Which solvable potential comes closest to the Haken exciton potential?

In the continuum in three dimensions, H = −½∇² + V(r) in atomic units, with V(r) = −(1 + 2(e^(−2r) + e^(−4r)))/r. With n radial nodes, bound the levels (n = 0, ℓ = 0), (n = 0, ℓ = 1), (n = 1, ℓ = 0) and (n = 1, ℓ = 1) by pointwise comparison with solvable potentials. Errors, in brackets, are relative to the binding energy.

Bounds are rounded outwards (lower ones down, upper ones up). Errors and the gap come from the printed numbers.

Let U be V plus the centrifugal term. If U − W ≥ c everywhere, min–max puts each level above c plus W's level, and U − W ≤ c puts it below. Each c is proved in interval arithmetic, for rounded parameters. Only some of the forms tried are listed. On each side the last is the best, leaving aside any that barely improves on a simpler one. Errors are measured from the middle of the node count's interval.

For n = 0, ℓ = 0, U = −(1 + 2(e^(−2r) + e^(−4r)))/r, and a validated node count gives −4.758 < E < −4.757.
- The Kratzer form, W = ½[s(s − 1)/r² − b/r], has the level ½[−b²/(2n + 2s)²]. With s = 0.84 and b = 6.64: W = −0.0672/r² − 3.32/r and U − W ≥ −0.005, tightest at r ≈ 0.086 and ∞. Adding ½[−(6.64/1.68)²] ≈ −7.811 gives E ≥ −7.82 (64%).
- The Eckart form, W = ½[s(s − 1)α²/sinh²(αr) − bα coth(αr)], has the level ½[−b²/(2n + 2s)² − α²(n + s)²] if b > 2α(n + s)². With α = 2.3, s = 0.99 and b = 9.61: W = −0.0261855/sinh²(2.3r) − 11.0515 coth(2.3r) and U − W ≥ 9.491, tightest at r ≈ 0.061 and 0.41. Adding ½[−(9.61/1.98)² − 2.277²] ≈ −14.371 gives E ≥ −4.88 (2.6%).
- Coulomb, with s = 1 and b = 8.75: W = −4.375/r and U − W ≤ 5.72, tightest at r ≈ 0.23. Adding ½[−(8.75/2)²] ≈ −9.570 gives E ≤ −3.85 (19%).
- Eckart, with α = 1.8, s = 1 and b = 9.48: W = −8.532 coth(1.8r) and U − W ≤ 8.533, tightest at r ≈ 0.18 and ∞. Adding ½[−(9.48/2)² − 1.8²] ≈ −12.854 gives E ≤ −4.32 (9.2%).
- From above, the search found no gain from moving s away from 1 in the Coulomb form.
The gap is 12%. This is how far the two best curves lie from U:
r | 0.064 | 0.15 | 0.31 | 0.58 | 0.95
probability inside r | 2% | 15% | 49% | 85% | 98%
Eckart, below | 0.016 | 0.153 | 0.031 | 0.073 | 0.430
Eckart, above | 1.456 | 0.031 | 0.251 | 0.731 | 0.839

For n = 0, ℓ = 1, U = −(1 + 2(e^(−2r) + e^(−4r)))/r + 1/r², and a validated node count gives −0.13637 < E < −0.13636.
- Kratzer, with s = 1.45 and b = 1.28: W = 0.32625/r² − 0.64/r and U − W ≥ −0.04844, tightest at r ≈ 3.6. Adding ½[−(1.28/2.9)²] ≈ −0.09741 gives E ≥ −0.1459 (7.0%).
- The Pöschl–Teller form, W = ½[α²s(s − 1)/sinh²(αr) − α²b(b + 1) sech²(αr)], has the level ½[−α²(b − s − 2n)²] if b > s + 2n. With α = 0.27, s = 0.99 and b = 1.96: W = −0.000360855/sinh²(0.27r) − 0.21146832 sech²(0.27r) and U − W ≥ −0.11005, tightest at r ≈ 1.3 and 4.9. Adding ½[−(0.27·0.97)²] ≈ −0.03430 gives E ≥ −0.1444 (5.9%).
- The oscillator form, W = ½[s(s − 1)/r² + b²r²], has the level ½[b(4n + 2s + 1)]. With s = 2 and b = 0.0622: W = 1/r² + 0.00193442r² and U − W ≤ −0.2354, tightest at r ≈ 6.4. Adding ½[0.0622·5] ≈ 0.1555 gives E ≤ −0.079 (42%).
- Pöschl–Teller, with α = 0.16, s = 2 and b = 4.71: W = 0.0256/sinh²(0.16r) − 0.34424448 sech²(0.16r) and U − W ≤ 0.0001, tightest at r ≈ 4.9 and ∞. Adding ½[−(0.16·2.71)²] ≈ −0.0940 gives E ≤ −0.093 (32%).
- Coulomb, with s = 2 and b = 2.01: W = 1/r² − 1.005/r and U − W ≤ 0.0011, tightest at r ≈ 4.1. Adding ½[−(2.01/4)²] ≈ −0.1263 gives E ≤ −0.125 (8.3%).

For n = 1, ℓ = 0, U = −(1 + 2(e^(−2r) + e^(−4r)))/r, and a validated node count gives −0.2673 < E < −0.2672.
- Eckart, with α = 0.94, s = 0.89 and b = 7.61: W = −0.04325222/sinh²(0.94r) − 3.5767 coth(0.94r) and U − W ≥ 3.2294, tightest at r ≈ 0.092 and 2.2. Adding ½[−(7.61/3.78)² − 1.7766²] ≈ −3.6047 gives E ≥ −0.376 (41%).
- Coulomb, with s = 1 and b = 2.01: W = −1.005/r and U − W ≤ 0.0011, tightest at r ≈ 4.1. Adding ½[−(2.01/4)²] ≈ −0.1263 gives E ≤ −0.125 (53%).

For n = 1, ℓ = 1, U = −(1 + 2(e^(−2r) + e^(−4r)))/r + 1/r², and a validated node count gives −0.05921 < E < −0.05920.
- Pöschl–Teller, with α = 0.16, s = 0.88 and b = 3.71: W = −0.00135168/sinh²(0.16r) − 0.22366848 sech²(0.16r) and U − W ≥ −0.05785, tightest at r ≈ 1.5 and 12. Adding ½[−(0.16·0.83)²] ≈ −0.00882 gives E ≥ −0.0667 (13%).
- Kratzer, with s = 1.55 and b = 1.74: W = 0.42625/r² − 0.87/r and U − W ≥ −0.00737, tightest at r ≈ 8.8. Adding ½[−(1.74/5.1)²] ≈ −0.05820 gives E ≥ −0.0656 (11%).
- Oscillator, with s = 2 and b = 0.0109: W = 1/r² + 0.000059405r² and U − W ≤ −0.07374, tightest at r ≈ 20. Adding ½[0.0109·9] ≈ 0.04905 gives E ≤ −0.0246 (58%).
- Pöschl–Teller, with α = 0.053, s = 2 and b = 8.64: W = 0.002809/sinh²(0.053r) − 0.1169802432 sech²(0.053r) and U − W ≤ 0.00003, tightest at r ≈ 15 and ∞. Adding ½[−(0.053·4.64)²] ≈ −0.03024 gives E ≤ −0.0302 (49%).
- Coulomb, with s = 2 and b = 2: W = 1/r² − 1/r and U − W ≤ 0, tightest at r = ∞. Adding ½[−(2/6)²] ≈ −0.05556 gives E ≤ −0.0555 (6.3%).

By these comparisons, the step from (n = 1, ℓ = 0) up to (n = 0, ℓ = 1) is between −0.02 and 0.26, which leaves their order open.